Exactly solvable pieces for the spin-1/2 Heisenberg model on the spinel lattice, J = (1, 1)

Spins 1/2 sit on the infinite spinel lattice (a pyrochlore lattice coupled to a diamond lattice's sites). Its 3D cell has six sites (A1 to A4, B1, B2), and A2(0,0,1) is A2 shifted by (0,0,1) cells. Each cell's 36 bonds form two symmetry classes:
class 1, J₁ = 1: A1–A2, A1–A2(0,0,1), A1–A3, A1–A3(−1,0,0), A1–A4, A1–A4(0,−1,0), A2–A3, A2–A3(−1,0,−1), A2–A4, A2–A4(0,−1,−1), A3–A4, A3–A4(1,−1,0) (between octahedral sites, making a connected net)
class 2, J₂ = 1: A1–B1(−1,0,0), A1–B1(0,−1,0), A1–B1(0,0,1), A1–B2, A1–B2(−1,1,0), A1–B2(−1,0,−1), A2–B1, A2–B1(−1,0,0), A2–B1(0,−1,0), A2–B2(0,0,−1), A2–B2(−1,0,−1), A2–B2(−1,1,−1), A3–B1, A3–B1(0,−1,0), A3–B1(0,0,1), A3–B2, A3–B2(0,1,0), A3–B2(0,0,−1), A4–B1, A4–B1(−1,0,0), A4–B1(0,0,1), A4–B2(0,1,0), A4–B2(−1,1,0), A4–B2(−1,1,−1) (between octahedral and tetrahedral sites, making a connected net)
H = Σ J Sᵢ·Sⱼ counts each bond once, with ħ = 1. Bound the ground-state energy per site, e.

Decimal bounds are rounded outwards (lower ones down, upper ones up). Gaps and percentages come from the printed numbers.

Let cₖ be the mean of ⟨S·S⟩ over class k. The classes have 2 and 4 bonds per site, so e = 2c₁ + 4c₂. An operator inequality on a small piece, averaged over its symmetry copies, constrains c₁ and c₂ in any state. Minimizing e under such constraints gives a lower bound. A piece's sites are numbered as listed, and a sum of spins shares its letter with its quantum number.

Single bonds allow −3/4 ≤ c₁, c₂ ≤ 1/4, so e ≥ −9/2, with the optimum c = (−3/4, −3/4).

Stars.
(a) On the twelve-arm star {A1, A2, A3, A4, B2, A2(0,0,1), A3(−1,0,0), A4(0,−1,0), B1(−1,0,0), B1(0,−1,0), B1(0,0,1), B2(−1,1,0), B2(−1,0,−1)}, K = S₂+…+S₁₃ and T = S₁+K give S₁·K = (1/2)T(T+1) − (1/2)K(K+1) − 3/8, with minimum −7/2 at (K, T) = (6, 11/2) (next −3 at (5, 9/2), then −5/2 at (4, 7/2)). Its six class-1 and six class-2 bonds give 6c₁ + 6c₂ ≥ −7/2, which the last optimum's −9 violates.
(b) The twelve-arm star {B1, A2, A3, A4, A1(1,0,0), A1(0,1,0), A1(0,0,−1), A2(1,0,0), A2(0,1,0), A3(0,1,0), A3(0,0,−1), A4(1,0,0), A4(0,0,−1)} has the levels of (a). Its twelve bonds of class 2 give 12c₂ ≥ −7/2, which the last optimum's −9 violates.
By (a) and (b), e = (1/3)(6c₁ + 6c₂) + (1/6)(12c₂) ≥ −7/6 − 7/12 = −7/4, now at c = (−7/24, −7/24).

Simplices.
(c) On the triangle {A1, A3(−1,0,0), B1(−1,0,0)}, T = S₁+S₂+S₃ gives S₁·S₂ + S₁·S₃ + S₂·S₃ = (1/2)T(T+1) − 9/8, with minimum −3/4 at T = 1/2 (next 3/4 at 3/2). Its bonds 1–2 (class 1) and 1–3, 2–3 (class 2) give c₁ + 2c₂ ≥ −3/4, which the last optimum's −7/8 violates.
By (c), e = 2(c₁ + 2c₂) ≥ −3/2, now at c = (−1/6, −7/24).

Complete multipartite pieces.
(d) On the square pyramid {A1, A2, A3(−1,0,0), B1(−1,0,0), B2(−1,0,−1)}, K = S₂+S₃, L = S₄+S₅ and T = S₁+K+L give S₁·K + S₁·L + K·L = (1/2)T(T+1) − (1/2)L(L+1) − (1/2)K(K+1) − 3/8, with minimum −2 at (K, L, T) = (1, 1, 1/2) (next −1 at (0, 1, 1/2)), up to swapping like groups of sites. Its bonds 1–2, 1–3 (class 1) and 1–4, 1–5, 2–4, 2–5, 3–4, 3–5 (class 2) give 2c₁ + 6c₂ ≥ −2, which the last optimum's −25/12 violates.
(e) On the triangular bipyramid {A1, A2, A4, A3, B1(−1,0,0)}, K = S₄+S₅ and T = S₁+S₂+S₃+K give S₁·S₂ + S₁·S₃ + S₁·K + S₂·S₃ + S₂·K + S₃·K = (1/2)T(T+1) − (1/2)K(K+1) − 9/8, with minimum −7/4 at (K, T) = (1, 1/2) (next −3/4 at (0, 1/2), then −1/4 at (1, 3/2)). Its bonds 1–2, 1–3, 1–4, 2–3, 2–4, 3–4 (class 1) and 1–5, 2–5, 3–5 (class 2) give 6c₁ + 3c₂ ≥ −7/4, which the last optimum's −15/8 violates.
By (d) and (e), e = (3/5)(2c₁ + 6c₂) + (2/15)(6c₁ + 3c₂) ≥ −6/5 − 7/30 = −43/30, now at c = (−3/20, −17/60).

Pieces with weighted inner bonds.
(f) On the 7-site piece {A1, A2, B2(−1,0,−1), A3, B1(0,−1,0), A4, B1(−1,0,0)}, K = S₁+S₂, L = S₄+S₅, M = S₆+S₇, N = S₃+L+M and T = K+N give 2K·N + 2S₆·S₇ + 2S₄·S₅ + 3S₁·S₂ = T(T+1) − N(N+1) + M(M+1) + L(L+1) + (1/2)K(K+1) − 21/4, with minimum −21/4 at (K, L, M, N, T) = (0, 0, 0, 1/2, 1/2), (1, 0, 1, 3/2, 1/2) and (1, 1, 1, 5/2, 3/2) (next −17/4 at (1, 0, 0, 1/2, 1/2)), up to swapping like groups of sites. Its five class-1 and eight class-2 bonds, counted with their weights, give 11c₁ + 16c₂ ≥ −21/4, which the last optimum's −371/60 violates.
(g) On the 8-site piece {B1, B2(0,1,0), A3, A4, A1(1,0,0), A4(1,0,0), A1(0,1,0), A3(0,1,0)}, K = S₁+S₂, L = S₃+S₄, M = S₅+S₆, N = S₇+S₈, P = L+M+N and T = K+P give K·P + S₇·S₈ + S₅·S₆ + S₃·S₄ = (1/2)T(T+1) − (1/2)P(P+1) + (1/2)N(N+1) + (1/2)M(M+1) + (1/2)L(L+1) − (1/2)K(K+1) − 9/4, with minimum −13/4 at (K, L, M, N, P, T) = (1, 0, 0, 1, 1, 0), (1, 0, 1, 1, 2, 1) and (1, 1, 1, 1, 3, 2) (next −9/4), up to swapping like groups of sites. Its three class-1 and twelve class-2 bonds give 3c₁ + 12c₂ ≥ −13/4, which the last optimum's −77/20 violates.
By (f) and (g), e = (1/7)(11c₁ + 16c₂) + (1/7)(3c₁ + 12c₂) ≥ −3/4 − 13/28 = −17/14, now at c = (−11/84, −5/21).

Trial states give upper bounds.
Point the spins in a plane, with A1 at 0°, A2 at 0°, A3 at 60°, A4 at 300°, B1 at 180°, B2 at 180° in every cell. Then c₁ = (1/24)cos 0° + (1/6)cos 60° + (1/24)cos 120° and c₂ = (1/8)cos 120° + (1/8)cos 180°, so e ≤ −13/24 < −0.5416.
Put B1 and B2 down and A1, A2, A3 and A4 up in every cell. Then 0 of 12 and 24 of 24 bonds are antiparallel, so c = (1/4, −1/4) and e ≤ −1/2 = −0.5.
On each antiparallel bond, with i up and j down, now apply exp(−2iθ SˣᵢSʸⱼ), and write s = sin θ, u = cos θ. These gates commute, and a partner of spin S shortens a site's mean spin by u^(2S). Summing 2S over a site's partners gives m = 6 (A1, A2, A3, A4) and 12 (B1, B2). With g = uᵐ⁻¹, a gated bond's ⟨S·S⟩ is multiplied by gᵢgⱼ + s(gᵢ + gⱼ), and any other's by u^(2S) for each partner that its ends don't share:
  c₁ = (1/4)u⁶
  c₂ = −(1/4)u¹⁶ − (1/4)su⁵ − (1/4)su¹¹
At s = 0.14, c ≈ (0.23559, −0.27809) and e ≤ −0.6411.
Or isolate the 6-site piece {A1, A3, B2, A2, A4, B1(0,−1,0)}, repeated in every cell. Rotation-averaged ground states make all other bonds vanish. On {A1, A3, B2, A2, A4, B1(0,−1,0)}, K = S₅+S₆, L = S₄+K, M = S₃+L and T = S₁+S₂+M give S₁·S₂ + S₁·M + S₂·M + S₄·K = (1/2)T(T+1) − (1/2)M(M+1) + (1/2)L(L+1) − (1/2)K(K+1) − 9/8, with minimum −11/4 at (K, L, M, T) = (1, 1/2, 1, 0). So e ≤ (−11/4)/6 = −11/24 < −0.4583.

Each row keeps the pieces above it, except in the last column. Gaps run from the exact fractions above to the −0.6411 of the gated state, relative to its magnitude.
pieces added | inequalities kept for these pieces (the strongest for each left side) | e ≥ | gap | e ≥ from these and single bonds
single bonds | 4 | −4.5000 | 602% | −4.5000
stars | 7 | −1.7500 | 173% | −1.7500
simplices | 3 | −1.5000 | 134% | −1.5000
complete multipartite pieces | 8 | −1.4334 | 124% | −1.4334
pieces with weighted inner bonds | 85 | −1.2143 | 89% | −1.2143
Of the inequalities kept in all rows together, 96 aren't printed above, as no bound in the table needs them.

So −1.2143 ≤ e ≤ −0.6411. The gated state leaves slack 3.3921 in (f) and 0.6197 in (g). Multiplied by 1/7 and 1/7, that is 85% and 15% of the gap of 0.5732. With e ≤ −0.6411, the inequalities above force c₁ ≥ −0.283; −0.292 ≤ c₂ ≤ −0.019.